A two-dimensional exciton near a metal gate

At the distance d = 0.25 begins a metal, so v = 1/r − 1/√(r² + 0.25). In excitonic units the relative motion in the continuum plane has H = −½∇² + V, with V = −v. Enclose E, the lowest level with angular momentum m = 0.

Bounds are rounded outwards (lower ones down, upper ones up). Gaps and percentages come from the printed numbers.

Near 0, v ≈ 1/r − 2, and far out v ≈ 0.125/r³. Since V ≥ −1/r, the Coulomb level with no nodes, n = 1/2, gives E ≥ −1²/(2·0.5²) = −2.

The positive function ψ = (r + 1.4)^(−2.1) exp(−0.6r) has
  Hψ/ψ = V − 0.18 + 1.05/r − 2.01/(r + 1.4) − 3.255/(r + 1.4)².
Interval arithmetic shows that this exceeds −0.646 everywhere, so by Barta's theorem E does too.
Some values, each from the unrounded v:
r | r·v | V | Hψ/ψ
0.02 | 0.960 | −48.0 | 1.29
0.07 | 0.861 | −12.3 | −0.359
0.2 | 0.629 | −3.14 | −0.601
0.3 | 0.486 | −1.62 | −0.607
0.5 | 0.293 | −0.586 | −0.625
0.7 | 0.186 | −0.266 | −0.641
1 | 0.106 | −0.106 | −0.638
2 | 0.0299 | −0.0149 | −0.543
3 | 0.0136 | −0.00454 | −0.459

Temple's E ≥ ⟨H⟩ − variance/(ρ − ⟨H⟩) needs a floor ρ under all but one level of m = 0. Counting nodes in a staircase below V gives ρ = −0.001. The trial φ = exp(−2r) has Hφ = (−2)exp(−2r) + (V + 1/r)φ, so ⟨H⟩ ≈ 2.0000 − 2.5275 = −0.5275, the first term being kinetic, with variance 0.145. Subtracting 0.145/0.527 gives E ≥ −0.81.

Lehmann's and Ritz's bounds from (1 + (α − 2)r)exp(−αr), with a geometric sequence of α chosen afresh in each row. The moments (uncertified) are Ritz's, and the variance is that of the mixture with the highest Temple bound. Gaps are relative to the binding at the best upper bound.
functions | first α | ratio | ⟨r⟩ | ⟨v⟩ | variance | lower | upper | gap/binding | seconds, given the α
1 | 2 | – | 0.500 | 2.53 | 0.14 | −0.81 | −0.52 | 0.50 | 0.02
2 | 1.7 | 1.2 | 0.668 | 1.97 | 0.0030 | −0.5891 | −0.5846 | 0.0077 | 0.02
3 | 1.7 | 1.2 | 0.659 | 1.96 | 4.8e-4 | −0.58600 | −0.58519 | 0.0014 | 0.03
5 | 1 | 1.5 | 0.661 | 1.96 | 4.9e-5 | −0.585307 | −0.585268 | 6.7e-5 | 0.04
8 | 0.9 | 1.3 | 0.661 | 1.95 | 1.0e-6 | −0.5852813 | −0.5852797 | 2.7e-6 | 0.06
12 | 0.9 | 1.3 | 0.661 | 1.95 | 1.9e-9 | −0.5852797856 | −0.5852797845 | 1.9e-9 | 0.08

So −0.5852797856 ≤ E ≤ −0.5852797845. Half of the variance comes from r < 0.78 with one function, and from r < 7.0 with 12. Relative to the binding energy, the earlier lower bounds fall short of the best upper one by 242% (Coulomb) and 10% (Barta).

Varying d:
d | lower | upper
0.0875 | −0.04001 | −0.03998
0.175 | −0.32571 | −0.32566
0.25 | −0.58528 | −0.58527
0.35 | −0.85316 | −0.85315
0.7 | −1.33744 | −1.33743